Testing the harmonic approximation for a sech-type well on the line

(a) A particle on the line has H = −d²/dx² + V with V = −36 sech²x + 4 sech⁶x (ħ²/2m = 1). E₀ is its lowest energy. Let C be the estimate of E₀ from the harmonic approximation at the minimum of V. Prove or refute the claim E₀ ≥ C.
(b) As in (a), with V = −36 sech²x + 6 sech⁶x.
(c) As in (a), with V = −36 sech²x + 10 sech⁶x.

Bounds are rounded outwards (lower ones down, upper ones up), and in the proof C is rounded towards E₀. Gaps and percentages come from the rounded numbers as printed.

(a) The ground state has no node, so work among even states. Put y = sech²x ∈ (0, 1], so that y′ = −2y tanh x, tanh²x = 1 − y and V = 4y³ − 36y.

V is least at x = 0, where V ≈ −32 + 24x², a 1-dimensional oscillator. So C = −32 + √24 = 2√6 − 32 > −27.1011.

The state ψ = (sech x)^a has ⟨yⁿ⁺¹⟩/⟨yⁿ⟩ = 2(a + n)/(2a + 2n + 1), and kinetic energy a²/(2a + 1). So ⟨H⟩ = a²/(2a + 1) − 72a/(2a + 1) + 32a(a + 1)(a + 2)/((2a + 1)(2a + 3)(2a + 5)), which has a minimum near a = 4.85, and a = 5 gives E₀ ≤ 25/11 − 360/11 + 448/143 = −3907/143 < −27.3216. That is less than C, so the claim is false.

A valid lower bound. For real W(x), integrating ‖ψ′ + Wψ‖² by parts gives H = A†A + U, with A = d/dx + W and U = V + W′ − W². As A†A ≥ 0, E₀ ≥ inf U, and a number lies under U if the difference can be written with no negative term. With W = a tanh x, U = −a² + (a² + a − 36)y + 4y³, and inf U is largest near a = 4.64. For W = (14/3) tanh x,
  W′ = 14y/3 and W² = 196/9 − 196y/9
  U = −196/9 − 86y/9 + 4y³
  U + 687/25 = 1283/225 − 86y/9 + 4y³ = 4y(y − 7/8)² + 7(y − 9/10)² + (29/900 − 13y/720) ≥ 0
so E₀ ≥ −687/25 = −27.48.

So −27.4800 ≤ E₀ ≤ −27.3216, a gap of 3.4% of the zero-point energy (4.68). Numerically (uncertified) E₀ ≈ −27.32478. On the same scale the lower bound misses it by 3.3%, and the upper by 0.068%. C ≈ −27.10102 lies above the numerical E₀ by 4.8% of that scale.

(b) Put y = sech²x ∈ (0, 1], so that y′ = −2y tanh x, tanh²x = 1 − y and V = 6y³ − 36y.

V is least at x = 0, where V ≈ −30 + 18x², a 1-dimensional oscillator. So C = −30 + √18 = 3√2 − 30 > −25.7574.

The state ψ = (sech x)^a has ⟨yⁿ⁺¹⟩/⟨yⁿ⟩ = 2(a + n)/(2a + 2n + 1), and kinetic energy a²/(2a + 1). So ⟨H⟩ = a²/(2a + 1) − 72a/(2a + 1) + 48a(a + 1)(a + 2)/((2a + 1)(2a + 3)(2a + 5)), which has a minimum near a = 4.51, and a = 9/2 gives E₀ ≤ 81/40 − 162/5 + 1287/280 = −3609/140 < −25.7785. That is less than C, so the claim is false.

A valid lower bound. With W = a tanh x, U = −a² + (a² + a − 36)y + 6y³, and inf U is largest near a = 4.18. For W = 4 tanh x,
  W′ = 4y and W² = 16 − 16y
  U = −16 − 16y + 6y³
  U + 1303/50 = 503/50 − 16y + 6y³ = (y − 19/20)²(5351/680 + 6y) + (2401/680)(y − 897/980)² ≥ 0
so E₀ ≥ −1303/50 = −26.06.

So −26.0600 ≤ E₀ ≤ −25.7785, a gap of 6.7% of the zero-point energy (4.22). Numerically (uncertified) E₀ ≈ −25.78142. On the same scale the lower bound misses it by 6.6%, and the upper by 0.069%. C ≈ −25.75736 lies above the numerical E₀ by 0.57% of that scale.

(c) Put y = sech²x ∈ (0, 1], so that y′ = −2y tanh x, tanh²x = 1 − y and V = 10y³ − 36y.

V is least at x = 0, where V ≈ −26 + 6x², a 1-dimensional oscillator. So C = −26 + √6 < −23.550.

With W = a tanh x, U = −a² + (a² + a − 36)y + 10y³, and inf U is largest near a = 3.21. For W = 3 tanh x,
  W′ = 3y and W² = 9 − 9y
  U = −9 − 24y + 10y³
  U + 373/16 = 229/16 − 24y + 10y³ = (y − 9/10)²(9 + 10y) + 9(y − 53/60)² ≥ 0
so E₀ ≥ −373/16 > −23.313. That exceeds C, so the claim is true here.

Upper bound. The mean energy of any trial state is at least E₀. The state ψ = (sech x)^a has ⟨yⁿ⁺¹⟩/⟨yⁿ⟩ = 2(a + n)/(2a + 2n + 1), and kinetic energy a²/(2a + 1). So ⟨H⟩ = a²/(2a + 1) − 72a/(2a + 1) + 80a(a + 1)(a + 2)/((2a + 1)(2a + 3)(2a + 5)), which has a minimum near a = 3.83, and a = 4 gives E₀ ≤ 16/9 − 32 + 3200/429 = −29296/1287 < −22.763.

So −23.313 ≤ E₀ ≤ −22.763, a gap of 17% of the zero-point energy (3.22). Numerically (uncertified) E₀ ≈ −22.7791. On the same scale the lower bound misses it by 17%, and the upper by 0.50%. C ≈ −23.5505 lies below the numerical E₀ by 24% of that scale.